Is Seidl's plan optimal for three particles with a Lorentzian repulsion?

On a continuous line, the unit cells from x = 0 to 8 have constant densities ρ = A 0.05, B 0.1, C 0.15, D 0.2, E 0.35, F 0.5, G 0.7, H 0.95. Pairs at distance d repel with w = 36/(d² + 36). V is the least mean repulsion of any plan, a joint distribution of the 3 positions with density ρ.

Bounds on V are rounded outwards (lower ones down, upper ones up), and percentages come from the printed numbers. Numbers after “at least” are rounded down, and those after “within” up, as is the constant κ.

With ∫xρ = 17.25 and ∫x²ρ = 109.10, the mean d² of a pair is at most (109.10 − 297.56/3) ≈ 9.91, which would need a fixed centre of mass. As w is falling and convex in d², V ≥ 2.352.

The running totals of ρ are 0.05, 0.15, 0.3, 0.5, 0.85, 1.35, 2.05, 3. Seidl's plan puts particles where they reach t, t + 1 and t + 2, for t uniform in (0, 1), moving linearly through
t | positions | repulsion, at the unrounded positions
0 | 0, 5.3, 6.93 | 1.922
0.05 | 1, 5.4, 7 | 2.084
0.15 | 2, 5.6, 7.11 | 2.256
0.3 | 3, 5.9, 7.26 | 2.426
0.35 | 3.25, 6, 7.32 | 2.466
0.5 | 4, 6.21, 7.47 | 2.587
0.85 | 5, 6.71, 7.84 | 2.707
1 | 5.3, 6.93, 8 | 2.732
Integrating over t gives V ≤ 2.504010. The plan would be optimal if w were convex in d, but w is concave below d ≈ 3.46. The tangent at d = 6 stays under w down to 0, and using it on that stretch makes w convex and gives V ≥ 2.354146. The two differ because neighbours come within 1.08.

A plan on cell centres becomes a continuous one, with the same distances, when all particles slide together across their cells. This one gives V ≤ 2.494:
probability | cells | d | repulsion, rounded
0.05 | AGG | 6, 6, 0 | 0.500 + 0.500 + 1.000 = 2.000
0.1 | BGH | 5, 6, 1 | 0.590 + 0.500 + 0.973 = 2.063
0.15 | CGH | 4, 5, 1 | 0.692 + 0.590 + 0.973 = 2.255
0.2 | DGH | 3, 4, 1 | 0.800 + 0.692 + 0.973 = 2.465
0.2 | EFH | 1, 3, 2 | 0.973 + 0.800 + 0.900 = 2.673
0.15 | EGH | 2, 3, 1 | 0.900 + 0.800 + 0.973 = 2.673
0.15 | FFH | 0, 2, 2 | 1.000 + 0.900 + 0.900 = 2.800

For a lower bound, take any plan and round each coordinate up or down at random, independently and without bias, to a mesh of spacing h. That adds a variance of h²/6 on average, so if w″ ≤ κ the repulsion rises by at most κh²/6 for each pair, or κh²/2 in all. Here w″ peaks at d² = 36, and κ = 0.0139 suffices. Whatever the plan, each cell's weight goes equally to its ends, giving node occupations m. So for any potential u on the nodes, the rounded plan costs at least the mesh bound, Σmu + min(repulsion − Σu), minimized over all their configurations. For h = 1, with an optimal u rounded:
x = 0, 1, 2, 3, 4, 5, 6, 7, 8: m = 0.025, 0.075, 0.125, 0.175, 0.275, 0.425, 0.6, 0.825, 0.475; u = 0, 0.167, 0.349, 0.553, 0.769, 0.949, 1.022, 0.957, 0.784
Rounded down, Σmu is 2.5428 and the minimum is −0.083, with particles at 4, 7 and 7.

Finer meshes, with upper bounds from sliding plans across cells of side h (the best of which stands for V in gap/V), give
h | nodes | mesh bound | κh²/2, rounded up | V ≥ | V ≤ | gap/V | time
1 | 9 | 2.459 | 0.007 | 2.452 | 2.494 | 1.7% | 0.02 s
1/2 | 17 | 2.4722 | 0.0018 | 2.4704 | 2.4808 | 0.42% | 0.01 s
1/4 | 33 | 2.47559 | 0.00044 | 2.47515 | 2.47769 | 0.10% | 0.03 s
1/8 | 65 | 2.47641 | 0.00011 | 2.47630 | 2.47693 | 0.025% | 0.07 s
1/16 | 129 | 2.476617 | 0.000028 | 2.476589 | 2.476744 | 0.0063% | 0.3 s
1/32 | 257 | 2.476667 | 0.000007 | 2.476660 | 2.476699 | 0.0016% | 1 s

In the finest mesh plan, particles can coincide, and the centre of mass has variance 0.18, against 0.49 in Seidl's. A particle's mean distance to its nearest neighbour, by its cell, is (uncertified)
cell | A | B | C | D | E | F | G | H
Seidl's plan | 4.85 | 4.00 | 3.25 | 2.57 | 1.96 | 1.54 | 1.22 | 1.28
mesh plan | 5.82 | 5.07 | 4.30 | 2.97 | 1.43 | 0.61 | 0.77 | 1.36

The best of these bounds are 2.476660 ≤ V ≤ 2.476699, so Seidl's plan is too high by at least 1.1%. Changing the range in w = s/(d² + s), and taking the better of the mesh h = 1/16 and the bounds from Seidl's plan:
s | V ≥ | V ≤ | Seidl's plan | which is
4 | 1.3501234 | 1.3505743 | 1.3509393 | too high by at least 0.027%
12.25 | 1.99331 | 1.99361 | 2.00809 | too high by at least 0.72%
90.25 | 2.7411 | 2.7413 | 2.7621 | too high by at least 0.75%
324 | 2.9157 | 2.9159 | 2.9258 | too high by at least 0.33%